The second gap of the optical superlattice 2.5 cos 4x − 3 cos 6x + 5 cos 8x

An atom on the infinite line has H = −d²/dx² + V with V = 2.5 cos 4x − 3 cos 6x + 5 cos 8x, of period π, in recoil units. Bound the gap between bands 2 and 3.

Bounds are rounded outwards (lower ones down, upper ones up). Percentages, and bounds on the gap for this V, come from the printed numbers.

V is even, so by Floquet theory gap n lies between the levels aₙ and bₙ that grow out of cos nx and sin nx. Here they are a₂ and b₂, of period π. Subdividing the period proves V ≥ v = −7.77, against −10.5 from the amplitudes alone.

a₂ is the second level among 1, cos 2x, cos 4x, …, where
V × 1 = 2.5 cos 4x − 3 cos 6x + 5 cos 8x
V cos 2x = 1.25 cos 2x − 1.5 cos 4x + 3.75 cos 6x − 1.5 cos 8x + 2.5 cos 10x
V cos 4x = 1.25 − 1.5 cos 2x + 2.5 cos 4x + 1.25 cos 8x − 1.5 cos 10x + 2.5 cos 12x
V cos 6x = −1.5 + 3.75 cos 2x + 1.25 cos 10x − 1.5 cos 12x + 2.5 cos 14x
Twice the mean of f(H − E)g, for f and g up to cos 6x, is the matrix

  [−2E, 0, 2.5, −3]
  [0, 5.25 − E, −1.5, 3.75]
  [2.5, −1.5, 18.5 − E, 0]
  [−3, 3.75, 0, 36 − E]

At E = 4.68 its pivots in Gaussian elimination (exact in sign) are −9.36, 0.570, 10.5 and −0.189. As two are negative, min–max gives a₂ < 4.68. On the omitted waves H − E ≥ q² + v − E, where q ≥ 8 is the wave number. So the Schur complement is at least the matrix minus Σ uuᵀ/(q² + v − E), with u each wave's column of couplings. For the lower bound take E = 4.6:

omitted | u | denominator
cos 8x | (5, −1.5, 1.25, 0) | 64 − 7.77 − 4.6 = 51.63
cos 10x | (0, 2.5, −1.5, 1.25) | 100 − 7.77 − 4.6 = 87.63
cos 12x | (0, 0, 2.5, −1.5) | 144 − 7.77 − 4.6 = 131.63
cos 14x | (0, 0, 0, 2.5) | 196 − 7.77 − 4.6 = 183.63

The entries that change are
(1, 1): −9.2 − 25/51.63 ≈ −9.684215
(1, 2): 0 + 7.5/51.63 ≈ 0.145264
(1, 3): 2.5 − 6.25/51.63 ≈ 2.378946
(2, 2): 0.65 − 2.25/51.63 − 6.25/87.63 ≈ 0.535098
(2, 3): −1.5 + 1.875/51.63 + 3.75/87.63 ≈ −1.420890
(2, 4): 3.75 − 3.125/87.63 ≈ 3.714339
(3, 3): 13.9 − 1.5625/51.63 − 2.25/87.63 − 6.25/131.63 ≈ 13.796579
(3, 4): 0 + 1.875/87.63 + 3.75/131.63 ≈ 0.049886
(4, 4): 31.4 − 1.5625/87.63 − 2.25/131.63 − 6.25/183.63 ≈ 31.331040

The pivots become −9.68, 0.537, 10.8 and 0.0802. As only one is negative, a₂ ≥ 4.6.

b₂ is the lowest level among sin 2x, sin 4x, sin 6x, …, where
V sin 2x = −1.25 sin 2x + 1.5 sin 4x − 1.25 sin 6x − 1.5 sin 8x + 2.5 sin 10x
V sin 4x = 1.5 sin 2x − 2.5 sin 4x + 1.25 sin 8x − 1.5 sin 10x + 2.5 sin 12x
V sin 6x = −1.25 sin 2x + 1.25 sin 10x − 1.5 sin 12x + 2.5 sin 14x
V sin 8x = −1.5 sin 2x + 1.25 sin 4x + 1.25 sin 12x − 1.5 sin 14x + 2.5 sin 16x
Up to sin 8x the matrix is

  [2.75 − E, 1.5, −1.25, −1.5]
  [1.5, 13.5 − E, 0, 1.25]
  [−1.25, 0, 36 − E, 0]
  [−1.5, 1.25, 0, 64 − E]

At E = 2.46 its pivots are 0.290, 3.28, 15.4 and −9.00. As one is negative, b₂ < 2.46. For the lower bound take E = 2.37:

omitted | u | denominator
sin 10x | (2.5, −1.5, 1.25, 0) | 100 − 7.77 − 2.37 = 89.86
sin 12x | (0, 2.5, −1.5, 1.25) | 144 − 7.77 − 2.37 = 133.86
sin 14x | (0, 0, 2.5, −1.5) | 196 − 7.77 − 2.37 = 185.86
sin 16x | (0, 0, 0, 2.5) | 256 − 7.77 − 2.37 = 245.86

The entries that change are
(1, 1): 0.38 − 6.25/89.86 ≈ 0.310447
(1, 2): 1.5 + 3.75/89.86 ≈ 1.541732
(1, 3): −1.25 − 3.125/89.86 ≈ −1.284776
(2, 2): 11.13 − 2.25/89.86 − 6.25/133.86 ≈ 11.058270
(2, 3): 0 + 1.875/89.86 + 3.75/133.86 ≈ 0.048880
(2, 4): 1.25 − 3.125/133.86 ≈ 1.226655
(3, 3): 33.63 − 1.5625/89.86 − 2.25/133.86 − 6.25/185.86 ≈ 33.562176
(3, 4): 0 + 1.875/133.86 + 3.75/185.86 ≈ 0.034184
(4, 4): 61.63 − 1.5625/133.86 − 2.25/185.86 − 6.25/245.86 ≈ 61.580800

The pivots become 0.310, 3.40, 16.1 and 0.552. As none is negative, b₂ ≥ 2.37.

So 2.14 ≤ a₂ − b₂ ≤ 2.31. With other numbers of waves in each sector:

waves | b₂ | a₂ | uncertainty/gap | time
2 | [2.35, 2.55] | [4.2, 5.3] | 58% | 2 ms
3 | [2.36, 2.50] | [4.47, 5.09] | 34% | 2 ms
4 | [2.370, 2.455] | [4.600, 4.678] | 7.3% | 2 ms
5 | [2.3769, 2.3781] | [4.603, 4.660] | 2.6% | 2 ms
6 | [2.377024, 2.377096] | [4.6076, 4.6096] | 0.093% | 2 ms
7 | [2.377024, 2.377094] | [4.60775, 4.60838] | 0.031% | 2 ms
8 | [2.377026, 2.377044] | [4.607779, 4.607811] | 0.0022% | 2 ms
9 | [2.37702649, 2.37702660] | [4.6077800, 4.6077887] | 0.00039% | 2 ms

The gap therefore lies in [2.23075340, 2.23076221]. Against a₂ ≈ 4.60778, the upper bound from four waves, 4.67764, is 0.06986 too high and the lower one, 4.60097, is 0.00681 too low. Using the smallest denominator throughout would leave it 0.04774 too low. Aronszajn's projection of V − v on the same waves leaves it 0.00509 too low.

Perturbatively, a₂ − b₂ is about twice the amplitude for scattering from wave number −2 to 2. Keeping only forward steps:
−2 → 2: 1.25
Twice that is about 2.50, which is 1.12 times the true value.

Changing one amplitude:

amplitude of cos 8x | a₂ − b₂
−5 | [2.74, 2.75]
0 | [2.49, 2.50]
2.5 | [2.35, 2.36]
5 | [2.23, 2.24]
10 | [2.00, 2.01]
15 | [1.84, 1.85]